Testing a trial state with one node for a well between two plateaus

(a) A particle on the line has H = −d²/dx² + V with V = −(1/4) tanh³x + 20 tanh²x + 2 tanh x (ħ²/2m = 1). E₀ < E₁ < … are its levels. Put t = tanh x ∈ (−1, 1), so that t′ = 1 − t² and V = −t³/4 + 20t² + 2t, which tends to 73/4 on the left and 87/4 on the right. The state ψ = (1/4 + t)φ with φ = sech⁴x has as many nodes as the eigenfunction of E₁, and mean energy C. Prove or refute the claim E₁ ≤ C.
(b) A particle on the line has H = −d²/dx² + V with V = −(1/4) tanh³x + 20 tanh²x + 4 tanh x (ħ²/2m = 1). Put t = tanh x ∈ (−1, 1), so that t′ = 1 − t² and V = −t³/4 + 20t² + 4t, which tends to 65/4 on the left and 95/4 on the right. The state ψ = (1/3 + t)φ with φ = e^(−x) sech⁵x has as many nodes as the eigenfunction of E₁, and mean energy C. The rest is as in (a).

Bounds are rounded outwards (lower ones down, upper ones up), and C is rounded towards E₁. Gaps and percentages come from the rounded numbers as printed.

(a) The variational principle covers the trial state only if it is orthogonal to the exact lowest state. Here ψ′/φ = −5t² − t + 1. Averaging over the normalized φ², (n + 8)⟨tⁿ⁺¹⟩ = n⟨tⁿ⁻¹⟩, so ⟨t⟩ = 0, ⟨t²⟩ = 1/9, ⟨t³⟩ = 0, ⟨t⁴⟩ = 1/33 and ⟨t⁵⟩ = 0. Then
  norm = ⟨t² + t/2 + 1/16⟩ = 1/9 + 1/16 = 25/144
  kinetic = ⟨25t⁴ + 10t³ − 9t² − 2t + 1⟩ = 25/33 − 1 + 1 = 25/33
  potential = ⟨−t⁵/4 + 159t⁴/8 + 767t³/64 + 9t²/4 + t/8⟩ = 53/88 + 1/4 = 75/88
so C = (25/33 + 75/88)/(25/144) = 102/11 < 9.2728.

The Rosen–Morse potential V₀ = 20t² + 9t/5 has levels eₙ = 20 − (4 − n)² − (81/100)/(4 − n)² while 4 − n > 3√10/10, and a continuum from 91/5. Since
  V − V₀ + 3/40 = −t³/4 + t/5 + 3/40 = (1/4)(t + 1/2)²(1 − t) + (1/80)(t + 1) ≥ 0
min–max gives E₁ ≥ 1091/100 − 3/40 = 2167/200. That exceeds C, so the claim is false.

A second Ritz value is always an upper bound. Take φ = e^(−x/3) sech³x and the orthogonal χ = (t + 1/9)φ. Matrix elements are taken as (g, Hh) = ∫(g′h′ + Vgh). Averaging over the normalized φ², (n + 6)⟨tⁿ⁺¹⟩ = n⟨tⁿ⁻¹⟩ − (2/3)⟨tⁿ⟩, so ⟨t⟩ = −1/9, ⟨t²⟩ = 29/189, ⟨t³⟩ = −23/567, ⟨t⁴⟩ = 829/15309 and ⟨t⁵⟩ = −911/45927. Then
  (φ, Hφ) = ⟨−t³/4 + 29t² + 4t + 1/9⟩ = 23/2268 + 841/189 − 4/9 + 1/9 = 1337/324
  (φ, Hχ) = ⟨−t⁴/4 + 1151t³/36 + 68t²/9 − 22t/9 − 26/81⟩ = −829/61236 − 26473/20412 + 1972/1701 + 22/81 − 26/81 = −3070/15309
  (χ, Hχ) = ⟨−t⁵/4 + 647t⁴/18 + 3815t³/324 − 532t²/81 − 34t/27 + 676/729⟩ = 911/183708 + 536363/275562 − 12535/26244 − 2204/2187 + 34/243 + 676/729 = 30178/19683
  ‖χ‖² = ⟨t² + 2t/9 + 1/81⟩ = 29/189 − 2/81 + 1/81 = 80/567
The Ritz values solve (E − 1337/324)(E − 105623/9720) = 471245/1653372, so E₀ ≤ 145733/19440 − √((65513/19440)² + 471245/1653372) < 4.0846 and E₁ ≤ 145733/19440 + √((65513/19440)² + 471245/1653372) < 10.9086.

So 10.8350 ≤ E₁ ≤ 10.9086, a gap of 1.1% of the spacing E₁ − E₀ (6.97). Numerically (uncertified) E₁ ≈ 10.90762. On the same scale the lower bound misses it by 1.0%, and the upper by 0.014%.

(b) Here ψ′/φ = −6t² − 8t/3 + 2/3. Averaging over the normalized φ², (n + 10)⟨tⁿ⁺¹⟩ = n⟨tⁿ⁻¹⟩ − 2⟨tⁿ⟩, so ⟨t⟩ = −1/5, ⟨t²⟩ = 7/55, ⟨t³⟩ = −3/55, ⟨t⁴⟩ = 27/715 and ⟨t⁵⟩ = −3/143. Then
  norm = ⟨t² + 2t/3 + 1/9⟩ = 7/55 − 2/15 + 1/9 = 52/495
  kinetic = ⟨36t⁴ + 32t³ − 8t²/9 − 32t/9 + 4/9⟩ = 972/715 − 96/55 − 56/495 + 32/45 + 4/9 = 128/195
  potential = ⟨−t⁵/4 + 119t⁴/6 + 623t³/36 + 44t²/9 + 4t/9⟩ = 3/572 + 1071/1430 − 623/660 + 28/45 − 4/45 = 67/195
so C = (128/195 + 67/195)/(52/495) = 495/52 < 9.5193.

The Rosen–Morse potential V₀ = 20t² + 19t/5 has levels eₙ = 20 − (4 − n)² − (361/100)/(4 − n)² while 4 − n > √190/10, and a continuum from 81/5. Since
  V − V₀ + 3/40 = −t³/4 + t/5 + 3/40 = (1/4)(t + 1/2)²(1 − t) + (1/80)(t + 1) ≥ 0
min–max gives E₁ ≥ 9539/900 − 3/40 = 18943/1800. That exceeds C, so the claim is false.

Take φ = e^(−2x/3) sech³x and the orthogonal χ = (t + 2/9)φ. Averaging over the normalized φ², (n + 6)⟨tⁿ⁺¹⟩ = n⟨tⁿ⁻¹⟩ − (4/3)⟨tⁿ⟩, so ⟨t⟩ = −2/9, ⟨t²⟩ = 5/27, ⟨t³⟩ = −7/81, ⟨t⁴⟩ = 163/2187 and ⟨t⁵⟩ = −292/6561. Then
  (φ, Hφ) = ⟨−t³/4 + 29t² + 8t + 4/9⟩ = 7/324 + 145/27 − 16/9 + 4/9 = 1315/324
  (φ, Hχ) = ⟨−t⁴/4 + 575t³/18 + 136t²/9 − 7t/9 − 46/81⟩ = −163/8748 − 4025/1458 + 680/243 + 14/81 − 46/81 = −3289/8748
  (χ, Hχ) = ⟨−t⁵/4 + 323t⁴/9 + 1907t³/81 − 184t²/81 − 56t/27 + 529/729⟩ = 73/6561 + 52649/19683 − 13349/6561 − 920/2187 + 112/243 + 529/729 = 27896/19683
  ‖χ‖² = ⟨t² + 4t/9 + 4/81⟩ = 5/27 − 8/81 + 4/81 = 11/81
The Ritz values solve (E − 1315/324)(E − 2536/243) = 983411/944784, so E₀ ≤ 14089/1944 − √((6199/1944)² + 983411/944784) < 3.8995 and E₁ ≤ 14089/1944 + √((6199/1944)² + 983411/944784) < 10.5955.

So 10.5238 ≤ E₁ ≤ 10.5955, a gap of 1.0% of the spacing E₁ − E₀ (6.84). Numerically (uncertified) E₁ ≈ 10.59435. On the same scale the lower bound misses it by 1.0%, and the upper by 0.017%.